Where are the electrons of Gd⁴⁷⁺?

Gd⁴⁷⁺ (chlorine-like gadolinium) has 17 electrons and a fixed nucleus, with H = Σᵢ(−½∇ᵢ² − 64/rᵢ) + W (continuum, nonrelativistic, atomic units), where W sums 1/rᵢⱼ over 136 pairs. Let n count the electrons within R of the nucleus. Bound ⟨n⟩ in an exact ground state, of energy E, for R = 0.032, 0.14 and 0.32 bohr.

Bounds are rounded outwards (lower ones down, upper ones up). The gap and percentages come from the printed numbers.

The Hartree–Fock determinant [Ne] 3s² 3p⁵ ²P° gives E ≤ −8772. So for any number t, a lower bound L on H + tn gives, in the ground state, t⟨n⟩ ≥ L − E ≥ L + 8772. Smearing the 17 electrons to Gaussians of width s lowers their repulsion, and their difference from a screening charge (charges q shaped like exp(−r²/a²)) has a positive Coulomb energy. Dropping that square gives Onsager's inequality W ≥ Σᵢu(rᵢ) − D, with u(r) = maxₛ[Σq erf(r/√(a² + s²))/r − 1/(√(2π)s)] and D = ΣΣqq′/√(π(a² + a′²)). That leaves independent electrons, whose lowest levels we add up. At t = 0, (q, a) = (1.9, 0.024), (6.5, 0.07), (8.4, 0.2) gives D ≤ 1010.02 (the unrounded sum of self-energies near 60.0, 241, 141 and cross terms near 188, 89.4, 291). At a few radii, with one term for each Gaussian and the smeared electron's self-energy last, adding the terms as rounded:

r | best s | u(r) | screened charge 64 − ru
0.01 | 0.016 | 71 + 101 + 47 − 25 = 194 | 62.1
0.02 | 0.018 | 62 + 99 + 47 − 22 = 186 | 60.3
0.05 | 0.028 | 35.9 + 84.7 + 46.0 − 14.2 = 152.4 | 56.4
0.1 | 0.046 | 18.9 + 59.1 + 42.8 − 8.7 = 112.1 | 52.8
0.2 | 0.086 | 9.5 + 32.2 + 33.9 − 4.6 = 71.0 | 49.8
0.5 | 0.23 | 3.79 + 12.96 + 16.46 − 1.73 = 31.48 | 48.3

Lower bounds on the filled levels of −½∇² − 64/r + u are 1s² −1866.72, 2s² −393.03, 2p⁶ −382.24, 3s² −155.73, 3p⁵ −151.47, so E ≥ −7881.75 − 1010.02 ≥ −8892. That gap, 120 or 1.4% of the upper bound's size, gets divided by t, so t can't be small, while a large t distorts the atom.

The term tn is a barrier of radius R for t > 0, which bounds the count from below, and a well for t < 0, which bounds it from above. The screening is refitted each time. The table has the best t tried from a round series, and, if that gives information, a smaller and a larger one.

R | t | L | count
0.032 | 300 | −8311 | ≥ 1.5
0.032 | 700 | −7599 | ≥ 1.6
0.032 | 1500 | −6480 | ≥ 1.5
0.032 | −300 | −9519 | ≤ 2.5
0.032 | −700 | −10436 | ≤ 2.4
0.032 | −1500 | −12671 | ≤ 2.6
0.14 | 100 | −7913 | ≥ 8.5
0.14 | 200 | −6999 | ≥ 8.8
0.14 | 500 | −5588 | ≥ 6.3
0.14 | −30 | −9196 | ≤ 14.2
0.14 | −70 | −9643 | ≤ 12.5
0.14 | −150 | −10676 | ≤ 12.7
0.32 | 30 | −8417 | ≥ 11.8
0.32 | 70 | −7828 | ≥ 13.4
0.32 | 150 | −6886 | ≥ 12.5
0.32 | −1000 | −25774 | ≤ 17.1 (no information)

For the barrier of height 200 and radius 0.14, (q, a) = (1.9, 0.025), (5.7, 0.076), (9.3, 0.23) gives D ≤ 864.04 and, per electron, the lower bounds 1s² −1687.17, 2s² −252.18, 2p⁶ −226.02, 3s² −131.14, 3p⁵ −127.52, so H + tn ≥ −6134.70 − 864.04 ≥ −6999. Hence ⟨n⟩ ≥ (−6999 + 8772)/200 ≥ 8.8.

For the well of depth 70 and radius 0.14, (q, a) = (1.8, 0.024), (7.9, 0.076), (7.3, 0.16) gives D ≤ 1174.68 and, per electron, the lower bounds 1s² −1923.32, 2s² −442.78, 2p⁶ −434.91, 3d⁷ −160.89, so H + tn ≥ −8467.89 − 1174.68 ≥ −9643. Hence ⟨n⟩ ≤ (−9643 + 8772)/(−70) ≤ 12.5.

Taking the best rows, and that the count lies between 0 and 17:

R | subshells with ⟨r⟩ < R | determinant's count | certified count | enclosed charge 64 − ⟨n⟩
0.032 | 1s | 2.0 | 1.6 to 2.4 | 61.6 to 62.4
0.14 | 1s 2s 2p | 10.0 | 8.8 to 12.5 | 51.5 to 55.2
0.32 | 1s 2s 2p 3s 3p | 16.0 | 13.4 to 17.0 | 47.0 to 50.6

The intervals span 40%, 37% and 23% of the determinant's counts. On average at most 3.6 electrons lie beyond 0.32 bohr.